Free energy of the Ising antiferromagnet on the honeycomb lattice

The infinite honeycomb lattice has sites A and B in each cell (x,y). The bonds are A–B, A–B(−1,0), A–B(0,−1) and their translates, where a bare letter means cell 0. Each site has a spin + or −, and δᵢⱼ is 1 for equal spins and 0 otherwise. The Boltzmann weight has a factor (1/6)^δᵢⱼ for each bond. Up to a shift of the energy's zero, that is H = −ΣJσᵢσⱼ with βJ = −0.896. Z sums these weights on a box of N sites with free boundaries. Bound p = lim (ln Z)/N, which is −βf per site.

Bounds are rounded outwards (lower ones down, upper ones up). Gaps and percentages come from the printed numbers.

Give the states +, − independent probabilities (168/169, 1/169) on A; (1/169, 168/169) on B. By Gibbs–Bogoliubov, p is at least any state's entropy plus its mean log weight, here 0.03625 + 0.01765 ln(1/6), so p ≥ 0.0046.

Order the sites by y, then x, then letter, and write the weight as a product of one factor W per site, which depends on that site and on a few earlier ones, its shield. Summing over the last site turns its W into a number R(shield), and so on backwards, so each site multiplies Z by between min R and max R. Moving a positive factor from some sites in one W to their translates in another leaves p unchanged, and can make R more even. Each site is numbered 0, and its shield 1, 2, … is the first k of its list, but always includes those before the semicolon, with which it interacts.
A: B(−1,0), B(0,−1); B(1,−1), B(2,−1), B(3,−1), B(−2,0), B(4,−1), B(−3,0), B(5,−1), B(−4,0), B(6,−1)
B: A; B(1,−1), B(−1,0), B(2,−1), B(3,−1), B(−2,0), B(4,−1), B(−3,0), B(5,−1), B(−4,0), B(6,−1)
Shield states are listed up to reversing all spins.

With nothing moved, only the sites that interact with site 0 matter.
A: W = (1/6)^(δ₀₁ + δ₀₂), so R(++) = 1/36 + 1 = 37/36, R(+−) = 2×1/6 = 1/3.
B: W = (1/6)^δ₀₁, and R = 1/6 + 1 = 7/6 always.
Hence 1/3 × 7/6 ≤ e^(2p) ≤ 37/36 × 7/6, and −0.473 ≤ p ≤ 0.091.

At k = 2, move factors from 1,2 of A to 0,2 of B.
A: W = (1/6)^(δ₀₁ + δ₀₂) · (1/3)^δ₁₂, so R(++) = 1/108 + 1/3 = 37/108, R(+−) = 2×1/6 = 1/3.
B: W = (1/6)^δ₀₁ · 3^δ₀₂, so R(++) = 1/2 + 1 = 3/2, R(+−) = 1/6 + 3 = 19/6.
Hence 1/3 × 3/2 ≤ e^(2p) ≤ 37/108 × 19/6, and −0.347 ≤ p ≤ 0.041.

At k = 3, move factors from 1,2 of A to 0,2 of B and 1,2 of B to 0,3 of A.
A: W = (1/6)^(δ₀₁ + δ₀₂) · (3/7)^δ₁₂ · (3/5)^δ₀₃, so R(+++) = 1/140 + 3/7 = 61/140, R(++−) = 1/84 + 9/35 = 113/420, R(+−+) = R(+−−) = 1/10 + 1/6 = 4/15.
B: W = (1/6)^δ₀₁ · (7/3)^δ₀₂ · (5/3)^δ₁₂, so R(+++) = R(++−) = 35/54 + 5/3 = 125/54, R(+−+) = R(+−−) = 1/6 + 7/3 = 5/2.
Hence 4/15 × 125/54 ≤ e^(2p) ≤ 61/140 × 5/2, and −0.242 ≤ p ≤ 0.043.

At k = 4, move factors from 1,2 of A to 0,2 of B; 1,3 of A to 0,4 of B; 2,3 of A to 3,0 of B; 1,2 of B to 0,3 of A and 1,3 of B to 0,1 of A.
A: W = (1/6)^(δ₀₁ + δ₀₂) · (4/13)^δ₁₂ · (2/3)^δ₁₃ · (8/11)^δ₂₃ · (6/13)^δ₀₃ · (10/13)^δ₀₁, so R(++++) = R(+++−) = 0.0015 + 0.1492 = 0.1507, R(++−+) = R(++−−) = 0.0066 + 0.1420 = 0.1486, R(+−++) = R(+−+−) = 0.03945 + 0.11111 ≈ 0.1506, R(+−−+) = R(+−−−) = 0.09324 + 0.05594 ≈ 0.1492.
B: W = (1/6)^δ₀₁ · (13/4)^δ₀₂ · (3/2)^δ₀₄ · (11/8)^δ₀₃ · (13/6)^δ₁₂ · (13/10)^δ₁₃, so R(++++) = 5.963, R(+++−) = 6.323, R(++−+) = 4.740, R(++−−) = 5.642, R(+−++) = 0.447 + 4.225 = 4.672, R(+−+−) = 6.635, R(+−−+) = 4.719, R(+−−−) = 0.167 + 6.703 = 6.870.
Hence, rounding outwards, 0.1485 × 4.671 ≤ e^(2p) ≤ 0.1507 × 6.870, and −0.183 ≤ p ≤ 0.018.

Next, arbitrary moved factors are optimized for each side separately, the lower one by a local search, which tries breaking the symmetry only up to k = 9. The upper bound is then the Markov entropy decomposition, which replaces the entropy per site by that of a site given its shield. Gaps are relative to Δ = p + 0.6507, the gain over uniformly random states, which is 0.657 at the midpoint of the best bounds.
k | shield states | p ≥ | p ≤ | gap/Δ | time
1 | 3 | 0.006 | 0.091 | 13% | 0.1 s
2 | 4 | 0.006 | 0.041 | 5.3% | 0.2 s
3 | 8 | 0.006 | 0.024 | 2.7% | 0.2 s
4 | 16 | 0.0063 | 0.0107 | 0.67% | 0.3 s
5 | 32 | 0.0063 | 0.0089 | 0.40% | 0.4 s
7 | 128 | 0.00634 | 0.00689 | 0.084% | 0.6 s
9 | 512 | 0.00634 | 0.00651 | 0.026% | 2 s
11 | 2,048 | 0.006344 | 0.006407 | 0.0096% | 9 s

Adding B(2,−1) for A and B(2,−1) for B at k = 4 divides the gap by 4.1, while adding B(3,−1) for A and B(3,−1) for B at k = 5 removes 41% of it. The table's best lower bound uses factors that break the symmetry as the product state does. The symmetric ones found give only −0.060. The Bethe approximation, 0.006326, lies 0.0027% of Δ below the best lower bound. At k = 9, the upper bound is 0.091 with nothing moved, no better with one-site factors, 0.00687 with pairs, no better with triples and 0.00651 with four-site factors, as with all factors.

The local distribution that attains the k = 11 upper bound has, uncertified, ⟨δᵢⱼ⟩ = 0.015, against 0.012 in the product state. With the weight (1/6)^(δᵢⱼ) changed to w^(δᵢⱼ), w = 25/153 gives p ≤ 0.005985 and w = 17/100 gives p ≤ 0.006862. As p is convex in ln w, with slope (3/2)⟨δᵢⱼ⟩, chords to p ≥ 0.006344 prove 0.0120 ≤ ⟨δᵢⱼ⟩ ≤ 0.0175, averaged over bonds. For the entropy s = p − (3/2)⟨δᵢⱼ⟩ ln(1/6) that means 0.038 ≤ s ≤ 0.054, out of ln 2 = 0.693.